Sums of squares for the gap of a 5-state chain with a matrix-product ground state

On an infinite chain with the states |0⟩, |1⟩, |2⟩, |3⟩, |4⟩, Ω has amplitudes ⋯A(s₁)A(s₂)⋯, where
A(0) = [[0,0,2], [−1,0,0], [0,−2,0]]
A(1) = [[0,0,1], [−2,0,0], [0,1,0]]
A(2) = [[1,0,0], [0,1,0], [0,0,−1]]
A(3) = [[0,1,0], [0,0,1], [−1,0,0]]
A(4) = [[0,2,0], [0,0,−2], [−2,0,0]]
In H = Σhᵢ, each h projects 2 adjacent sites on the kernel of their density matrix in Ω. Bound the bulk gap Δ.

All bounds are rounded outwards (lower ones down, upper ones up). The percentage width comes from the printed bounds.

The entries of A(s₁)A(s₂) give the 2-site states that occur in Ω:
(1,1): −2|03⟩ − 4|04⟩ − |13⟩ − 2|14⟩ + |22⟩ − |30⟩ − 2|31⟩ − 2|40⟩ − 4|41⟩
(1,2): −4|00⟩ + 2|01⟩ − 2|10⟩ + |11⟩ + |23⟩ + 2|24⟩ + |32⟩ + 2|42⟩
(1,3): −2|02⟩ − |12⟩ + 2|20⟩ + |21⟩ + |33⟩ − 2|34⟩ + 2|43⟩ − 4|44⟩
(2,1): −|02⟩ − 2|12⟩ − |20⟩ − 2|21⟩ − |33⟩ − 2|34⟩ + 2|43⟩ + 4|44⟩
(2,2): −|03⟩ − 2|04⟩ − 2|13⟩ − 4|14⟩ + |22⟩ − 2|30⟩ + |31⟩ + 4|40⟩ − 2|41⟩
(2,3): −2|00⟩ − |01⟩ − 4|10⟩ − 2|11⟩ + |23⟩ − 2|24⟩ − |32⟩ + 2|42⟩
(3,1): 2|00⟩ + 4|01⟩ − |10⟩ − 2|11⟩ + |23⟩ + 2|24⟩ − |32⟩ − 2|42⟩
(3,2): −2|02⟩ + |12⟩ + 2|20⟩ − |21⟩ − |33⟩ − 2|34⟩ − 2|43⟩ − 4|44⟩
(3,3): −2|03⟩ + 4|04⟩ + |13⟩ − 2|14⟩ + |22⟩ − 2|30⟩ − |31⟩ − 4|40⟩ − 2|41⟩
They span 9 of 25 dimensions. Products of length 2 span all 3×3 matrices and 3 sites have exactly 9 zero-energy states. So on any longer stretch those differ only by their end indices, and Ω is the infinite chain's only one. The range of h, split into the parts P that it does not mix, is the orthogonal complement, spanned by these vectors:
P₁: |00⟩ + |23⟩ + |32⟩ + |42⟩; |00⟩ − |01⟩ − |10⟩ + |11⟩ + |23⟩ + |24⟩; |00⟩ − |23⟩ + |24⟩ − |32⟩ + 2|42⟩; |01⟩ + |10⟩ + |11⟩ + |23⟩ − |24⟩ − 2|32⟩ + |42⟩; |00⟩ + 2|01⟩ − 2|10⟩ + 2|11⟩ − 3|23⟩ − 2|24⟩ + |32⟩
P₂: |02⟩ + |21⟩ − |33⟩ − |34⟩; |12⟩ − |20⟩ + |33⟩ − |34⟩; |02⟩ + |12⟩ + |20⟩ − |21⟩ + |43⟩; |02⟩ − |12⟩ − |20⟩ − |21⟩ − |44⟩; |02⟩ − |12⟩ + |33⟩ − |34⟩ − |43⟩
P₃: |14⟩ − |22⟩ − |30⟩ + |31⟩ − |41⟩; |03⟩ − |13⟩ − |14⟩ + |30⟩ + |31⟩ − |40⟩; 2|03⟩ + |22⟩ − |30⟩ − |31⟩; |03⟩ − |04⟩ + |13⟩ − |14⟩ − |30⟩ + |31⟩ − |40⟩ + |41⟩; |03⟩ + |13⟩ + 2|22⟩ + |30⟩ + |31⟩ − |41⟩; |03⟩ + |13⟩ − 2|14⟩ − 2|22⟩ + |30⟩ − |31⟩

The transfer map E(X) = ΣA(s)XA(s)ᵀ is [[1,5,5], [5,1,5], [5,5,1]] on X₁₁,X₂₂,X₃₃ and [[1,−3,−4], [0,−1,3], [−5,−3,−1]] on X₁₂,X₂₃,X₃₁ (likewise transposed). From (x + 4)²(x − 11)(x³ + x² − 12x − 75)² = 0 its top eigenvalue is λ = 11, with left eigenvector L = diag(1, 1, 1) and right R = diag(1, 1, 1). The next in modulus is 4.78, so the correlation length is 1.20.

One site has density matrix [[9,2,0,0,0], [2,6,0,0,0], [0,0,3,0,0], [0,0,0,3,2], [0,0,0,2,12]]/33. A single mode Σₓe^(ikx)(Oₓ − ⟨O⟩)Ω is orthogonal to Ω, so Δ is at most its energy f/S, where f and S are the Fourier sums over all x of ⟨O₀†HOₓ⟩ and of the connected Cₓ = ⟨O₀†Oₓ⟩. The 9 best distinct bounds from the |s⟩⟨t|, with k the best multiple of π/2 or π/3 for each O:
O | ⟨O⟩ | C₀, C₁, C₂ | f | k | S | Δ ≤
|0⟩⟨1| | 2/33 | 194/1089, −16/1089, 64/11979 | 0.159 − 0.00125 cos k | π | 190/847 | 0.715
|0⟩⟨2| | 0 | 1/11, −7/363, 5/3993 | 0.07454 − 0.01678 cos k | π | 0.1306 | 0.700
|0⟩⟨3| | 0 | 1/11, 8/363, 1/363 | 0.07454 + 0.009546 cos k | 0 | 0.1487 | 0.566
|0⟩⟨4| | 0 | 4/11, −16/363, 4/3993 | 0.2982 + 0.008051 cos k | π | 0.4395 | 0.661
|1⟩⟨4| | 0 | 4/11, 20/363, 32/3993 | 0.4065 + 0.002977 cos k | 0 | 0.5200 | 0.788
|4⟩⟨0| | 0 | 3/11, −16/363, 4/3993 | 0.20637 + 0.0069886 cos k | π | 0.34863 | 0.572
|4⟩⟨1| | 0 | 2/11, 20/363, 32/3993 | 0.1087 + 0.02043 cos k | 0 | 0.3382 | 0.382
|4⟩⟨2| | 0 | 1/11, −4/363, −4/3993 | 0.06302 − 0.01358 cos k | 2π/3 | 0.1162 | 0.601
|4⟩⟨3| | 2/33 | 95/1089, −16/1089, 64/11979 | 0.0630 − 0.00190 cos k | π | 113/847 | 0.487
Optimizing a plane wave of one tensor B that replaces the A's on 1, 2, 3 sites (36, 180, 900 parameters, 6 s) gives Δ ≤ 0.161, 0.130, 0.126 at k = 0.

Lower bounds. Let εₘ be the least nonzero level of m consecutive terms with open ends. Terms more than 1 apart commute, so their products are ≥ 0, and ‖h‖ ≤ 1. Squaring the block and adding its translates, as Knabe did, then gives Δ ≥ (mεₘ − 1)/(m − 1), which no length below makes positive. More flexibly, a semidefinite program makes Σᵢⱼhᵢhⱼ/(m − |i − j|) − γΣhᵢ/m + Y⊗1 − 1⊗Y ≥ 0 on the block, where Y acts on the excited states of m − 1 terms, within each class of strings that they connect. Over all translates Y cancels and only distant products are missing, so H² ≥ γH and Δ ≥ γ.
m | largest matrix | εₘ ≥ | unknowns in Y | γ | seconds
2 | 42 | 0.1092 | 51 | fails (≈ −0.60) | 0.06
3 | 209 | 0.1065 | 2301 | 0.0343 | 5

What mattered at m = 3. Each version of that inequality is limited by a worst block state (uncertified), whose products at distance 0, 1, … add up to about the best γ, in units of its energy. With Y = 0 it has 13, 52, 35% of its energy on successive terms, whereas Y forces equal shares.
version | % of its energy in the leading parts of h | products by distance | γ
Y = 0 | P₃: 36, P₂: 34, P₁: 30 | 1.000, −1.343, 0.056 | none
no products beyond distance 1 | P₃: 43, P₁: 30, P₂: 27 | 1.000, −1.271 | none
full | P₃: 42, P₂: 29, P₁: 29 | 1.0000, −1.0499, 0.0842 | 0.0343
The best trial state puts 33, 26, 41% of its energy in P₁, P₂, P₃.

So 0.0343 ≤ Δ ≤ 0.126, a width of 73% of the upper bound. A ring of 6 sites has gap 0.125 (uncertified).